Bounds on the lowest ²Σu⁺ and ⁴Σu⁺ levels of He₂H₂³⁺ (line, R = 2.5 bohr)

Three electrons move in the continuum around fixed nuclei: He(1), H(1), H(2) and He(2) lie on a line in that order, with spacing R, where R = 2.5. In atomic units Ĥ = h₁ + h₂ + h₃ + 1/r₁₂ + 1/r₁₃ + 1/r₂₃, with h = −∇²/2 − 2/r_He(1) − 1/r_H(1) − 1/r_H(2) − 2/r_He(2). Energies omit the nuclear repulsion, 1/2.5 + 2·2/2.5 + 2·2/5 + 4/7.5 ≈ 3.333. The point group is D∞h, of whose rotations about the z axis only multiples of 45° are used to sort the states. In each of the sectors ²Σu⁺ (transforming like z) and ⁴Σu⁺, the levels are E₀ ≤ E₁ ≤ …, with each multiplet counted once. Enclose E₀.

Bounds are rounded outwards (lower ones and ρ down, upper ones up). Percentage gaps come from the printed numbers.

The simplest bound unites the centres. With the hydrogen-like g_A = −∇²/2 − 6/r_A, h = (1/3)g_He(1) + (1/6)g_H(1) + (1/6)g_H(2) + (1/3)g_He(2), so dropping the repulsion and filling each g's shells gives at least −40.5 for doublets (1s² 2s) and −27 for quartets (1s 2s 2p). The states of h below −0.84 are counted by the eigenvalues above 1 of its Birman–Schwinger kernel. Expanding that in 2024 Sturmians, with a bound on the rest, shows that eigenvalue number 24 is at most 0.996, so there are only 23: 5×σg + 4×σu + 3×πu + 2×πg + δg + δu. Gaussian orbitals |i⟩ approximate those, and πg + σu + σg + πu more allow for correlation. Bounds on their residuals prove h ≥ Σ eᵢ|i⟩⟨i| − 0.84(1 − P), where P projects on all 29. These are the main ones used below, with their radius about the centre of charge, their mean inverse distance from each kind of centre (which shows where they sit) and their e:

orbital | √⟨r²⟩ | ⟨1/r_He(1)⟩ | ⟨1/r_H(1)⟩ | e
1σg | 3.77 | 1.05 | 0.31 | −2.8811
1σu | 3.77 | 1.05 | 0.31 | −2.8806
2σg | 1.83 | 0.32 | 0.78 | −2.1130
2σu | 2.23 | 0.36 | 0.76 | −1.8756
1πu | 3.1 | 0.29 | 0.39 | −1.4224
1πg | 3.7 | 0.34 | 0.32 | −1.3359
3σg | 3.1 | 0.40 | 0.45 | −1.2701
4σg | 4.2 | 0.28 | 0.32 | −1.2006
1δg | 3.9 | 0.22 | 0.29 | −0.9962

Without repulsion a configuration has its bare energy, the sum of its e. Bazley's projection restores part of the repulsion: by Cauchy–Schwarz, 1/r₁₂ is at least the operator that is (Q r₁₂ Q)⁻¹ on a set Q of orbital pairs and 0 elsewhere. One use of it is to split Ĥ into pairs, as half the sum of hᵢ + hⱼ + 2/rᵢⱼ. Each term is then above −5.490 (³Σu⁺) as a triplet and −5.490 (¹Σg⁺) as a singlet. That gives (3/4)(−5.490 − 5.490) ≥ −8.235 for doublets, which have on average 3/2 pairs of each kind, and (3/2)(−5.490) ≥ −8.235 for quartets, whose three pairs are all triplets. With the three projected repulsions kept together, a state with an electron outside P is only known to lie above the other two electrons' bound plus that electron's −0.84. That is a ceiling on the bounds, at −5.626 − 0.84 = −6.466 for doublets and −5.626 − 0.84 = −6.466 for quartets. With all pairs in Q, the sectors with the lowest bounds are:

sector | lowest configuration | bare | configurations | E₀ ≥
²Σu⁺ | (1σg)² 1σu | −2.8811 − 2.8811 − 2.8806 = −8.6428 | 560 | −7.427
²Σg⁺ | 1σg (1σu)² | −2.8811 − 2.8806 − 2.8806 = −8.6423 | 561 | −7.418
²Πu | (1σg)² 1πu | −2.8811 − 2.8811 − 1.4224 = −7.1846 | 778 | −6.518
²Πg | 1σg 1σu 1πu | −2.8811 − 2.8806 − 1.4224 = −7.1841 | 776 | −6.513
²Δg | (1σg)² 1δg | −2.8811 − 2.8811 − 0.9962 = −6.7584 | 494 | ceiling
⁴Σu⁺ | 1σg 1σu 2σg | −2.8811 − 2.8806 − 2.1130 = −7.8747 | 229 | −7.168
⁴Σg⁺ | 1σg 1σu 2σu | −2.8811 − 2.8806 − 1.8756 = −7.6373 | 220 | −6.892
⁴Πg | 1σg 1σu 1πu | −2.8811 − 2.8806 − 1.4224 = −7.1841 | 361 | −6.521
⁴Πu | 1σg 1σu 1πg | −2.8811 − 2.8806 − 1.3359 = −7.0976 | 353 | ceiling
⁴Δu | 1σg 1σu 1δg | −2.8811 − 2.8806 − 0.9962 = −6.7579 | 222 | ceiling

The next bare energies in ²Σu⁺ are 1σg 1σu 2σg at −7.8747, (1σg)² 2σu at −7.6378 and (1σu)² 2σu at −7.6368. The next bare energies in ⁴Σu⁺ are 1σg 1σu 3σg at −7.0318, 1σg 1σu 4σg at −6.9623 and 1σg 2σg 2σu at −6.8697. With Q limited to pairs of the lowest orbitals (54 s in all), the ceiling and the first two levels' bounds are:

orbitals | ²Σu⁺ ceiling | E₀ ≥ | E₁ ≥ | ⁴Σu⁺ ceiling | E₀ ≥ | E₁ ≥
2 | −6.467 | −7.740 | −7.503 | −6.467 | −7.740 | −6.897
3 | −6.467 | −7.502 | −7.480 | −6.467 | −7.234 | −6.897
4 | −6.466 | −7.475 | −7.142 | −6.466 | −7.178 | −6.897
8 | −6.466 | −7.474 | −7.142 | −6.466 | −7.178 | −6.897
11 | −6.466 | −7.461 | −7.137 | −6.466 | −7.173 | −6.684
23 | −6.466 | −7.452 | −7.134 | −6.466 | −7.171 | ceiling
26 | −6.466 | −7.443 | −7.128 | −6.466 | −7.169 | ceiling
29 | −6.466 | −7.427 | −7.124 | −6.466 | −7.168 | ceiling

For a normalized ψ of K symmetrized correlated Gaussians, λ = ⟨Ĥ⟩ is an upper bound and r = (Ĥ − λ)ψ is the residual. If λ < ρ ≤ E₁, then (Ĥ − E₀)(Ĥ − ρ) ≥ 0, which gives Temple's E₀ ≥ λ − ‖r‖²/(ρ − λ). Even with half its kinetic energy, h is certified to stay above −6.7. So with T the electrons' kinetic energy and any s > 0, Ĥ + c ≥ (T + s)/2 for c = 20.1 + s/2. Dividing the product by Ĥ + c discounts the residual's short wavelengths, and gives the weighted bound E₀ ≥ λ − μ(ρ + c)/(ρ − λ) for a certified μ ≥ 2⟨r|(T + s)⁻¹|r⟩. Both norms are rounded up far enough to cover the rounding of λ.

²Σu⁺ has ρ = −7.124, s = 5 and c = 22.6:

K | λ | ‖r‖² | μ | Temple's bound | weighted bound | seconds
2 | −6.881 | 11.5 | 0.529 | no bound | no bound | 0.2
4 | −7.155 | 9.65 | 0.197 | −318.5 | −105.503 | 0.5
8 | −7.244 | 6.43 | 0.0777 | −60.9 | −17.265 | 1.1
16 | −7.298 | 5.39 | 0.0438 | −38.3 | −11.194 | 2.8
32 | −7.319 | 3.18 | 0.0151 | −23.7 | −8.518 | 7.1
64 | −7.325 | 1.71 | 0.00414 | −15.84 | −7.644 | 22
128 | −7.3276 | 0.989 | 0.000932 | −12.19 | −7.3985 | 82

In the last row ρ − λ = 0.2036, so the weighted bound subtracts 0.000932·15.476/0.2036 ≤ 0.0709.

⁴Σu⁺ has ρ = −6.466, s = 5 and c = 22.6:

K | λ | ‖r‖² | μ | Temple's bound | weighted bound | seconds
2 | −6.930 | 8.94 | 0.215 | −26.2 | −14.406 | 0.2
4 | −7.055 | 5.98 | 0.107 | −17.3 | −9.986 | 0.5
8 | −7.120 | 5.00 | 0.0497 | −14.77 | −8.347 | 1.0
16 | −7.141 | 3.46 | 0.0187 | −12.27 | −7.588 | 2.7
32 | −7.149 | 1.89 | 0.00490 | −9.92 | −7.265 | 8.1
64 | −7.1517 | 0.893 | 0.00109 | −8.46 | −7.1774 | 26
128 | −7.15220 | 0.394 | 0.000187 | −7.727 | −7.15660 | 87

In the last row ρ − λ = 0.68620, so the weighted bound subtracts 0.000187·16.134/0.68620 ≤ 0.00440.

Here are the lower bounds together. In brackets is each one's gap to the best upper bound, relative to the ionization energy (the ion's ground energy, from a separate trial function, less this level's upper bound: −5.618 + 7.327 = 1.709 for ²Σu⁺) and the mean electron repulsion (0.705 for ⁴Σu⁺).

method | ²Σu⁺ | ⁴Σu⁺
united centres | −40.5 (1941%) | −27 (2815%)
bare | −8.6428 (77%) | −7.8747 (102%)
pairs | −8.235 (53%) | −8.235 (154%)
Bazley, 29 orbitals | −7.427 (5.8%) | −7.168 (2.2%)
Temple | −12.19 (285%) | −7.727 (82%)
weighted | −7.3985 (4.1%) | −7.15660 (0.62%)
E₀ ∈ | [−7.3985, −7.3276] | [−7.15660, −7.15220]

⁴Σu⁺ − ²Σu⁺ is in [0.17100, 0.24630], and the first row whose bound on ⁴Σu⁺ proves that order is "Bazley, 29 orbitals". Adding at least 3.333 for the centres puts ²Σu⁺ above −4.066, at least 0.781 above separated ground-state He + He⁺ + H⁺ + H⁺ (at most −(2 − 5/16)² − 2 ≤ −4.847, by a screened 1s² trial function). Adding at least 3.333 for the centres puts ⁴Σu⁺ above −3.824, at least 0.676 above separated ground-state He⁺ + He⁺ + H + H⁺ (−2 − 2 − 1/2 = −4.5). With only ²Σg⁺ ≥ −7.418 from Bazley's projection, this does not prove ²Σu⁺ to be the lowest doublet. The lowest quartet is ⁴Σu⁺, as the same methods give ⁴Σg⁺ ≥ −6.892, ⁴Πg ≥ −6.521 and at least −6.466 in every other sector. The last trial functions have these means, which are not bounds (Σ runs over the electrons or their pairs, and equivalent centres are averaged):

state | kinetic energy | r₁₂ | Σ1/rᵢⱼ | Σ1/r_He(1) | Σ1/r_H(1)
²Σu⁺ | 4.643 | 5.31 | 1.063 | 2.719 | 1.079
⁴Σu⁺ | 4.597 | 5.15 | 0.705 | 2.420 | 1.388